Bazley's bounds for two particles in a two-dimensional trap, with Lorentzian repulsion

Two particles in ℝ² have H = ½(p₁² + p₂² + r₁² + r₂²) + V in oscillator units, with V = 30/(1 + r²) at distance r. E is the second level with relative angular momentum 2 (as for bosons) and an unexcited centre of mass.

Bounds are rounded outwards (lower ones down, upper ones up). Gaps come from the printed numbers.

Write the state as f(r) times the free r² exp(−r²/4). On f, H = 4 + K + V, and means ⟨…⟩ have the weight r⁵ exp(−r²/2). Here Krᵏ = k rᵏ − k(k + 4) rᵏ⁻², so Kr² = −12 + 2r² and Kr⁴ = −32r² + 4r⁴. ⟨Krᵏ⟩ = 0 gives ⟨r²⟩ = 6, ⟨r⁴⟩ = 48, ⟨r⁶⟩ = 480, ⟨r⁸⟩ = 5760 and ⟨r¹⁰⟩ = 80640.

K has eigenfunctions f₀ = 1, f₁ = 1 − (1/6)r² and f₂ = 1 − (1/3)r² + (1/48)r⁴, at 0, 2 and 4, and ⟨f₁²⟩ = ⟨1 − (1/3)r² + (1/36)r⁴⟩ = 1 − 2 + 4/3 = 1/3 and ⟨f₂²⟩ = ⟨1 − (2/3)r² + (11/72)r⁴ − (1/72)r⁶ + (1/2304)r⁸⟩ = 1 − 4 + 22/3 − 20/3 + 5/2 = 1/6. If P projects on the first n, Schwarz's inequality gives Bazley's V ≥ P(PV⁻¹P)⁻¹P. K plus this smaller operator is an n × n matrix with all other levels untouched, so its levels are lower bounds. V⁻¹ = (1 + r²)/30 needs
⟨f₀|1 + r²|f₀⟩ = ⟨1 + r²⟩ = 1 + 6 = 7
⟨f₀|1 + r²|f₁⟩ = ⟨1 + (5/6)r² − (1/6)r⁴⟩ = 1 + 5 − 8 = −2
⟨f₁|1 + r²|f₁⟩ = ⟨1 + (2/3)r² − (11/36)r⁴ + (1/36)r⁶⟩ = 1 + 4 − 44/3 + 40/3 = 11/3
⟨f₀|1 + r²|f₂⟩ = ⟨1 + (2/3)r² − (5/16)r⁴ + (1/48)r⁶⟩ = 1 + 4 − 15 + 10 = 0
⟨f₁|1 + r²|f₂⟩ = ⟨1 + (1/2)r² − (61/144)r⁴ + (7/96)r⁶ − (1/288)r⁸⟩ = 1 + 3 − 61/3 + 35 − 20 = −4/3
⟨f₂|1 + r²|f₂⟩ = ⟨1 + (1/3)r² − (37/72)r⁴ + (5/36)r⁶ − (31/2304)r⁸ + (1/2304)r¹⁰⟩ = 5/2.
Normalized, V⁻¹ ≈ [[0.2333, −0.1155, 0], [−0.1155, 0.3667, −0.1886], [0, −0.1886, 0.5000]], which is inverted before rounding.
For n = 2, inverting and adding K gives [[5.077, 1.599], [1.599, 5.231]], with second eigenvalue 5.154 + √(0.077² + 1.599²) ≈ 6.755. Merging all its eigenvalues, 3.553 and 6.755, with the untouched 4, 6, … leaves E − 4 ≥ 4.000.
For n = 3, inverting and adding K gives [[5.313, 2.076, 0.783], [2.076, 6.194, 1.582], [0.783, 1.582, 6.597]], with second eigenvalue 5.454 < 6, so E − 4 ≥ 5.454.

Rayleigh–Ritz in the same functions gives upper bounds. Here are the bounds on E − 4, with gaps relative to V's shift of this level, about 3.49.
n | lower | upper | gap
2 | 4.000 | 8.693 | 134%
3 | 5.454 | 5.677 | 6.4%
4 | 5.4896 | 5.4927 | 0.089%
8 | 5.4910689 | 5.4910782 | 0.00027%
16 | 5.491075499 | 5.491075538 | 1.1×10⁻⁶%
32 | 5.49107553149 | 5.49107553158 | 2.6×10⁻⁹%
Altogether 9.49107553149 ≤ E ≤ 9.49107553158.